Weighted Anderson clusters for the spin-(2, ½, 2) Heisenberg chain of linked triangles

Each cell n ∈ ℤ has spins aₙ, bₙ and cₙ of lengths 2, ½ and 2 (ħ = 1), and

H = Σₙ [−aₙ·bₙ − bₙ·cₙ − aₙ·cₙ + 0.75 cₙ·aₙ₊₁].

Bound the ground-state energy per cell, e, by sharing each coupling among its copies in a finite cluster, equally and then optimally.

Gaps and percentage ranges come from the printed, rounded bounds, and the ranges are rounded outwards (lower ends down, upper ends up).

If the translates of K add up to H, then e is at least K's lowest level. All bounds are verified and rounded outwards. On the consecutive sites a₁, b₁, c₁, a₂ (written a₁…a₂), equal shares give

K = −a₁·b₁ − b₁·c₁ − a₁·c₁ + (3/4) c₁·a₂.

The lowest sectors of K begin at −5.475 for total spin 3/2 (8 multiplets), −9.8104 for 5/2 (9), −8.787 for 7/2 (7) and −7.364 for 9/2 (5). So e ≥ −9.811.

On a₁…b₂, equal shares give

K = −(1/2) (a₁·b₁ + a₂·b₂) − b₁·c₁ − a₁·c₁ + (3/4) c₁·a₂.

The lowest sectors of K begin at −9.802 for total spin 2 (17 multiplets), −9.320 for 3 (16), −8.435 for 4 (12) and −7.135 for 5 (8). So e ≥ −9.802.

The lowest multiplet has ⟨a₁·b₁⟩ = 1.000 and ⟨a₂·b₂⟩ = 0.985. To first order, moving part of a negative coupling to a copy with a lower mean raises the level. Optimizing and rounding gives

K = 0.7 a₁·b₁ − 1.7 a₂·b₂ − b₁·c₁ − a₁·c₁ + 0.75 c₁·a₂.

The lowest sectors of K begin at −9.699 for total spin 1, −9.7895 for 2, −9.159 for 3 and −8.242 for 4. So e ≥ −9.790.

Matrix-product states of bond dimension χ give e ≤ −9.342 (χ = 2), −9.458 (χ = 4), −9.489 (χ = 8), −9.497 (χ = 16), −9.499 (χ = 32) and −9.500 (χ = 48). For 7 of the 12 clusters tried, picked by their results, the table has the lower bound with equal shares, that level's total spin, and the bound with optimized shares. A gap is the distance to −9.500 as a fraction of |e| ≈ 9.500.

cluster | spins | states | equal shares | total spin | gap | optimized | gap | time
a₁…a₂ | 4 | 250 | −9.811 | 5/2 | 3.3% | −9.811 | 3.3% | 0.02 s
a₁…b₂ | 5 | 500 | −9.802 | 2 | 3.2% | −9.790 | 3.1% | 0.03 s
b₁…c₂ | 5 | 500 | −9.802 | 2 | 3.2% | −9.790 | 3.1% | 0.04 s
c₁…a₃ | 5 | 1250 | −9.788 | ½ | 3.0% | −9.788 | 3.0% | 0.02 s
b₁…a₃ | 6 | 2500 | −9.790 | 0 | 3.1% | −9.788 | 3.0% | 0.09 s
a₁…a₃ | 7 | 12500 | −9.688 | 2 | 2.0% | −9.647 | 1.5% | 0.3 s
a₁…b₃ | 8 | 25000 | −9.653 | 5/2 | 1.6% | −9.621 | 1.3% | 0.8 s

So −9.621 ≤ e ≤ −9.500. The lower bound comes from the row a₁…b₃, whose shares are listed below.

On a₁…b₃, the rounded shares below, listed from left to right, prove e ≥ −9.621. At the optimum, some state of the lowest level gives all copies of a term one mean. The means are uncertified.

term | copies' means at equal shares | new shares | common mean at the optimum | trial state
aₙ·bₙ | 1.00, 0.99, 0.97 | 0.31, −0.73, −0.58 | 0.989 | 0.987
bₙ·cₙ | 0.99, 0.98 | −0.5, −0.5 | 0.991 | 0.987
aₙ·cₙ | 3.94, 3.82 | −0.36, −0.64 | 3.878 | 3.845
cₙ·aₙ₊₁ | −4.95, −5.19 | 0.48, 0.27 | −5.018 | −4.909

The classical energy is −9, so fluctuations deepen it by 5.5 to 6.9%. Linear spin-wave theory gives −9.4641, above [−9.621, −9.500].

With coupling J on cₙ·aₙ₊₁, the cluster a₁…b₂ has these rounded best shares. The upper bounds use χ ≤ 16.

J | equal-share bound | shares of aₙ·bₙ | e ≥ | e ≤
0.375 | −7.872 | 0.75, −1.75 | −7.868 | −7.696
1.125 | −11.773 | 0.7, −1.7 | −11.750 | −11.367
1.5 | −13.776 | 0.68, −1.68 | −13.741 | −13.285
2.25 | −17.853 | 0.6, −1.6 | −17.792 | −17.228